The scattering length of the finite-range potential r⁶ in the s wave, bounded by its Born series

In the continuum in three dimensions, H = −∇² + g v(r) (ħ = 1, mass ½), with v(r) = r⁶ for r < 1 and v = 0 beyond. At zero energy and ℓ = 0 the radial function R approaches 1 − a/r. How tightly do N Born terms confine a at g = −5 and g = 12, and what changes with ℓ = 1?

Bounds are rounded outwards (lower ones down, upper ones up), as is the limit on the eigenvalues x, but coefficients in formulas go to the nearest. Percentages, except shares of μ, come from the printed numbers.

Expand R = Σ(−g)ⁿfₙ from the free solution f₀ = 1. Later orders are bounded and solve −fₙ₊₁″ − 2fₙ₊₁′/r = v fₙ with fₙ₊₁′(1) = −fₙ₊₁(1). Then a = m₀g − m₁g² + m₂g³ − …, with mₙ = fₙ₊₁(1).

v f₀ = r⁶
f₁ = 1/8 − r⁸/72
m₀ = 1/9 ≈ 0.1111111
v f₁ = r⁶/8 − r¹⁴/72
f₂ = 17/1152 − r⁸/576 + r¹⁶/19584
m₁ = 2/153 ≈ 0.01307190
v f₂ = 17r⁶/1152 − r¹⁴/576 + r²²/19584
f₃ = 817/470016 − 17r⁸/82944 + r¹⁶/156672 − r²⁴/11750400
m₂ = 53/34425 ≈ 0.001539579
m₃ = 206/1136025

These are moments of a positive measure μ on the eigenvalues x of the Birman–Schwinger kernel K = √v (−∇²)⁻¹ √v, and a = ∫ g dμ/(1 + gx). Here Tr K = 1/8 = 0.125, which exceeds each x, so 0 < x < 1/8. For g > −8, Jensen's inequality for dμ shows that (g/9)/(1 + 2g/17) is below a for repulsion and above it for attraction. For x dμ it gives a ≤ g/9 − (2g²/153)/(1 + 53g/450). For (1 − 8x)dμ, whose mean is (m₁ − 8m₂)/(m₀ − 8m₁) = 26/225, it gives a ≥ (25g/289)/(1 + 26g/225) + (64g/2601)/(1 + g/8). With m₀m₂ − m₁² = 1/5267025, m₀m₃ − m₁m₂ = 4/173811825 and m₁m₃ − m₂² = 1/13035886875, the two-point Gauss rule sharpens the first formula to (g/9 + 2g²/5049)/(1 + 4g/33 + g²/2475). Decimals are shown rounded, while these formulas, the Born sums and the bounds use unrounded ones. The tables use such rules for N moments, fixing nodes at the ends of the range as needed (Radau, Lobatto), and gaps are relative to a as found by direct integration.

At g = −5 the sector has no bound state, since 5 < 8:
N | Born sum | lower | upper | gap
1 | −0.5556 | −1.49 | −0.55 | 70%
2 | −0.8824 | −1.428 | −1.3492 | 5.8%
3 | −1.075 | −1.3525 | −1.350468 | 0.15%
4 | −1.188 | −1.350526 | −1.350490196 | 0.0027%
Direct integration (uncertified) gives −1.350490226, so the four-term sum misses by 12% and the Gauss rule by 2.2×10⁻⁶%.

At g = 12 the series diverges, its radius being below m₀/m₁ ≈ 8.500:
N | Born sum | lower | upper | gap
1 | 1.333 | 0.533 | 1.334 | 145%
2 | −0.5490 | 0.55284 | 0.581 | 5.1%
3 | 2.111 | 0.55305 | 0.553353 | 0.055%
4 | −1.649 | 0.553332765 | 0.553345 | 0.0022%
Direct integration (uncertified) gives 0.553332825, so the upper bound has 99.5% of the slack at N = 4. The hard sphere's a ≤ 1 beats the upper bound up to N = 1.

With ℓ = 1, R approaches r − a/r², R/r = Σ(−g)ⁿfₙ, f₀ = 1 and −fₙ₊₁″ − 4fₙ₊₁′/r = v fₙ with fₙ₊₁′(1) = −3fₙ₊₁(1):
v f₀ = r⁶
f₁ = 1/24 − r⁸/88
m₀ = 1/33 ≈ 0.03030303
v f₁ = r⁶/24 − r¹⁴/88
f₂ = 19/12672 − r⁸/2112 + r¹⁶/26752
m₁ = 2/1881 ≈ 0.001063264
v f₂ = 19r⁶/12672 − r¹⁴/2112 + r²²/26752
f₃ = 307/5778432 − 19r⁸/1115136 + r¹⁶/642048 − r²⁴/17335296
m₂ = 7/186219 ≈ 0.00003759015
m₃ = 26/19552995
Now Tr K = 1/24 ≈ 0.041667, so 0 < x < 1/24. For g > −24, (9g/361)/(1 + 10g/297) + (64g/11913)/(1 + g/24) ≤ a ≤ g/33 − (2g²/1881)/(1 + 7g/198). At g = −5 that is −0.183818 ≤ a ≤ −0.18380446, around the integrated −0.1838051893, a gap of 0.0074% instead of 0.15%. The Gauss rule (g/33 + 2g²/21945)/(1 + 4g/105 + g²/10395) gives a ≤ −0.1838051883. Numerically, the largest x is 1/28.27 instead of 1/8.490, and its share of μ 99% instead of 99.9%.